Is there a gap in a four-state chain with the moves 03 ↔ 21, 10 ↔ 20 and 11 ↔ 12?

Each site of an infinite chain has the states |0⟩, |1⟩, |2⟩, |3⟩, and H = Σhᵢ, where hᵢ acts on 2 consecutive sites as P₁ + P₂ + P₃ + 2P₄, with orthogonal projectors on
P₁: |03⟩ − |21⟩
P₂: 2|10⟩ − |20⟩
P₃: 3|11⟩ − |12⟩
P₄: the span of |13⟩, |22⟩
Bound Δ, the infimum of the positive spectrum over all finite defects and domain walls between zero-energy states.

All bounds are rounded outwards (lower ones down, upper ones up). The percentage width comes from the printed bounds.

The moves conserve the count N(1) + N(2) + 2N(3). Up to period 3, the repeating patterns on which no term acts are 0, 3, 23, 023 and 233.

Upper bounds. H maps a finite defect in such patterns only to other shapes and positions of it, and any positive level among these is at least Δ. A search of thousands of defects for low levels gave these examples:
- …000 333… and …000 21 333… form a closed class, which stays in place. On it 2H = [[1,−1], [−1,5]]. Here the lowest level is (3 − √5)/2 ≤ 0.3820.
- …000 11 000… and …000 12 000… form a closed class, which stays in place. On it 10H = [[17,−7], [−7,3]]. Here the lowest level is (10 − 7√2)/10 ≤ 0.01006.
- …000 31 000…, …000 32 000…, …000 211 000… and …000 212 000… form a closed class, which stays in place. On it 10H = [[13,−4,−5,0], [−4,7,0,−5], [−5,0,22,−7], [0,−5,−7,8]]. Here the lowest level is at most 0.00571894, a root of 50x³ − 200x² + 176x − 1.

On 3 sites, h₁+h₂ splits the strings on which it acts into connected classes:
003 021 (and 8 more with this spectrum): [[1,−1], [−1,1]]/2, eigenvalues 0, 1
013 (and 8 more with this spectrum): 2
030 210 220: [[5,−5,0], [−5,13,−4], [0,−4,22]]/10, characteristic polynomial 5x³ − 20x² + 21x − 4, eigenvalues 0.244, 1.39, 2.37
031 032 211 212: [[5,0,−5,0], [0,5,0,−5], [−5,0,14,−3], [0,−5,−3,6]]/10, characteristic polynomial x(x − 1)(2x² − 4x + 1), eigenvalues 0, (2 − √2)/2, 1, (2 + √2)/2
033 213: [[1,−1], [−1,5]]/2, characteristic polynomial x² − 3x + 1, eigenvalues (3 − √5)/2, (3 + √5)/2
103 111 112 121 122 203 221: [[13,0,0,−5,0,−4,0], [0,18,−3,−3,0,0,0], [0,−3,10,0,−3,0,0], [−5,−3,0,6,0,0,0], [0,0,−3,0,21,0,0], [−4,0,0,0,0,7,−5], [0,0,0,0,0,−5,25]]/10, eigenvalues 0.189, 0.550, 0.848, 1.62, …
110 120: [[17,−7], [−7,3]]/10, characteristic polynomial 50x² − 100x + 1, eigenvalues (10 − 7√2)/10, (10 + 7√2)/10
113 123: [[29,−3], [−3,1]]/10, characteristic polynomial 5x² − 15x + 1, eigenvalues (15 − √205)/10, (15 + √205)/10
222: 4

Lower bounds. Let εₘ be the least nonzero level of m consecutive terms with open ends. Terms more than 1 apart commute, so their products are ≥ 0, and ‖h‖ ≤ 2. Squaring the block and adding its translates, as Knabe did, then gives Δ ≥ (mεₘ − 2)/(m − 1), which no length below makes positive. More flexibly, a semidefinite program makes Σᵢⱼhᵢhⱼ/(m − |i − j|) − γΣhᵢ/m + Y⊗1 − 1⊗Y ≥ 0 on the block, where Y acts on the excited states of m − 1 terms, within each class of strings that they connect. Over all translates Y cancels and only distant products are missing, so H² ≥ γH and Δ ≥ γ.
m | largest matrix | εₘ ≥ | in the class of | unknowns in Y | γ | seconds
2 | 7 | 0.0100 | 110 | 5 | fails (≈ −0.64) | 0.03
3 | 16 | 0.00571 | 0310 | 68 | fails (≈ −0.027) | 0.07
4 | 41 | 0.00571 | 00310 | 538 | 0.00571892 | 1
5 | 98 | 0.00571 | 000310 | – | not run | 0.3

What mattered at m = 4. Each version of that inequality is limited by a worst block state (uncertified), whose products at distance 0, 1, … add up to about the best γ, in units of its energy. With Y = 0 it has 29, 38, 25, 8% of its energy on successive terms (averaged over degenerate states), whereas Y forces equal shares.
version | % of its energy in the leading parts of h | products by distance | γ
Y = 0 | P₃: 63, P₄: 37 | 1.365, −1.723, ≈0, ≈0 | none
no products beyond distance 1 | P₃: 50, P₂: 33, P₁: 17 | 1.000, −1.217 | none
full | P₃: 57, P₂: 35, P₁: 8 | 1.0000, −1.1349, 0.1406, ≈0 | 0.00571892

So 0.00571892 ≤ Δ ≤ 0.00571894, a width of under 0.001% of the upper bound.